The saturation field of a spin-½ Heisenberg strip with three sites, one triangle and two squares per cell

Each cell n ∈ ℤ has spins aₙ, bₙ and cₙ of length ½ (ħ = 1), and

H = H₀ − h Sᶻ_total, with H₀ = Σₙ [aₙ·bₙ + bₙ·cₙ + aₙ·cₙ + bₙ·bₙ₊₁ + cₙ·aₙ₊₁ + cₙ·aₙ₊₂].

Bracket h_sat, the least h at which the polarized state is a ground state.

Upper bounds are rounded up.

The polarized state has ⟨H₀⟩ = 1.5 per cell. A magnon (one spin lowered by a step) of momentum k costs an eigenvalue of h + T, where the Hermitian matrix T has

T_aa = −2, T_bb = −2 + cos k, T_cc = −2, T_ab = 0.5, T_ac = 0.5 (1 + e^(−ik) + e^(−2ik)), T_bc = 0.5.

With u = cos k, det(h + T) = h³ + uh² − 6h² − u²h − 5uh + 11.25h − u³ + 1.5u² + 6u − 6.5. This is h(h − 3.5)(h − 1.5) at k = 0 and (h − 2.5)(h² − 4.5h + 4) at k = π. Over all k, the largest root in h occurs at k = 0. Below it a magnon lowers the energy, so h_sat ≥ h₁ = 3.5, where det(h + T) = −(u − 1)(u + 1.5)².

For each spin let ν = ½ − Sᶻ and β = S⁺. Then, summing the quadratic form over sites, H = const + β†(h + T)β + V, with

V = Σₙ [ν(aₙ)ν(bₙ) + ν(bₙ)ν(cₙ) + ν(aₙ)ν(cₙ) + ν(bₙ)ν(bₙ₊₁) + ν(cₙ)ν(aₙ₊₁) + ν(cₙ)ν(aₙ₊₂)].

Every part is nonnegative at h₁, so h_sat = h₁ exactly.

For comparison, H is the sum of the translates of

K = a₂·b₂ + (1/2) (b₁·c₁ + b₂·c₂ + c₁·a₂ + c₂·a₃) + a₂·c₂ + b₁·b₂ + c₁·a₃ − h[(1/2) (aᶻ₂ + aᶻ₃ + bᶻ₁ + bᶻ₂ + cᶻ₁ + cᶻ₂)],

whose polarized state lies below all its states with 1, 2, 3 and 4 magnons beyond h ≈ 3.975, 3.326, 2.651 and 1.663 respectively (no larger number needs more than the highest of these), so h_sat ≤ 3.975. Adding to K the best terms that cancel between translates gives 3.50001.

With coupling g on cₙ·aₙ₊₂, the cluster c₁…a₄ confirms each h₁ as h_sat to 0.00001:

g | h₁ | reached at
−1 | (9 + √17)/4 ≈ 3.2808 | k = π
0.25 | (9 + √17)/4 ≈ 3.2808 | k = π
0.5 | (9 + √17)/4 ≈ 3.2808 | k = π
1.5 | 4 | k = 0
2 | 4.5 | k = 0
3 | 5.5 | k = 0